Lower bounds from spin-reflection positivity for a 12-site piece of the triangular lattice in the attractive Hubbard model

The sites, with one orbital each, lie on a triangular grid:

   1   2   3
 4       5   6
   7   8       9
    10  11  12

The 17 nearest-neighbour bonds are 1–2–3, 5–6, 7–8, 10–11–12, 1–4, 2–5, 3–5, 3–6, 4–7, 5–8, 6–9, 7–10, 8–10, 8–11 and 9–12. The Hamiltonian is H = −t Σ hᵢⱼ + U Σ nᵢ↑nᵢ↓, where hᵢⱼ = Σσ (c†ᵢσ cⱼσ + h.c.) hops along a bond. Here t = 1 and U = −2, so energies are in units of t.

E(N) is the lowest energy of this finite lattice model with N electrons. We certify E(10) and its even neighbours.

Bounds are rounded outwards (lower ones down, upper ones up), unless marked ≈. Differences and percentages come from the printed numbers, and errors marked < are rounded up.

Every multiplet of 10 electrons has a state with five of each spin. Its amplitudes form a 792×792 matrix W, indexed by the up and down occupations a and b. H acts as L(W) = TW + WT + D∘W, where T is the one-body operator for five spinless fermions, ∘ multiplies entries and D(a, b) = −2a·b. So D is minus a Gram matrix.

Replacing a Hermitian W by |W| can't raise that term and changes no other, so some lowest state has W₀ ⪰ 0 (Lieb). If W ≻ 0 and L(W) ⪰ eW, then E(10) tr(W₀W) = tr(W₀L(W)) ≥ e tr(W₀W). This matrix form of Barta's bound needs only 792×792 factorizations for 627,264 amplitudes. The one-electron levels are −3.097, −2.432, −1.618, −1.117, −0.618, 0.509, 0.580, 0.618, 1.521, 1.618, 1.704 and 2.332. W = 1 has L(W) = 2T − 10, so the lowest five give e ≈ 2×(−8.882) − 10 = −27.764. The best determinant found gives −22.08504 and a converged Lanczos vector −22.70973. Errors below are measured from the latter, as shares of the correlation energy between the two, 0.62469.

The matrix exp(−βT) is a number-projected BCS state, and multiplying its entries by exp(−gD), a Gutzwiller factor, keeps it positive. With tr W² = 1 and δ = 10⁻⁷ added to the diagonal, the largest e and the Rayleigh quotient bracket E(10) (a dash is below −100):

β | g = 0 | g = 0.05 | g = 0.1 | g = 0.2 | g = 0.3
0.3 | [−24.5, −18.2] | [−24.7, −17.7] | [−24.9, −17.2] | [−25.2, −16.2] | [−25.5, −15.3]
0.5 | [−23.49, −20.5] | [−23.67, −20.2] | [−23.9, −19.8] | [−24.3, −18.9] | [−24.7, −17.8]
0.7 | [−50, −21.5] | [−23.48, −21.4] | [−23.33, −21.2] | [−23.8, −20.5] | [−24.2, −19.5]
1.5 | [–, −22.16] | [−57, −22.41] | [−30.8, −22.54] | [−23.64, −22.46] | [−23.47, −21.93]
3 | [–, −22.08] | [−71, −22.38] | [−56, −22.58] | [−47, −22.622] | [−43, −22.23]
10 | [–, −22.05] | [–, −22.36] | [–, −22.55] | [–, −22.60] | [–, −22.23]

The best lower bound here, at β = 0.7 and g = 0.1, errs by 99%, and the best upper bound, at β = 3 and g = 0.2, by 14%. The latter state's own lower bound is worse than that of W = 1. Lanczos vectors grown from W = 1 needn't be positive, so δ is tuned for their lower bounds.

steps | least eigenvalue of W | δ | E(10) ≥ | error | E(10) ≤ | error
4 | −0.03 | 0.1 | −24.97 | 362% | −19.814 | 464%
8 | −0.01 | 0.1 | −23.33 | 99% | −22.364 | 55%
12 | −0.007 | 0.1 | −24.72 | 322% | −22.698 | 1.9%
16 | −3×10⁻⁴ | 0.003 | −23.56 | 136% | −22.70949 | 0.038%
24 | −3×10⁻⁶ | 10⁻⁴ | −22.753 | 6.9% | −22.70973 | <0.002%

After 69 Lanczos steps, W's eigenvalues begin 0.937, 0.196, 0.132, 0.107 and 0.094. With δ = 10⁻⁷ it proves −22.70976 ≤ E(10) ≤ −22.70973, in 4.0 s. Other sectors go the same way.

N | size of W | free electrons | E(N) ≥ | E(N) ≤ | E(N) − E(N − 2)
4 | 66 | −11.058 | −12.2363 | −12.2362 | –
6 | 220 | −14.294 | −16.2929 | −16.2928 | [−4.0567, −4.0565]
8 | 495 | −16.528 | −19.9099 | −19.9098 | [−3.6171, −3.6169]
10 | 792 | −17.764 | −22.7098 | −22.7097 | [−2.8000, −2.7998]
12 | 924 | −16.746 | −23.8679 | −23.8678 | [−1.1582, −1.1580]
14 | 792 | −15.586 | −24.8854 | −24.8853 | [−1.0176, −1.0174]

So at N = 10 the next pair costs 1.6416 to 1.6420 more than the last, against 2.254 for free electrons.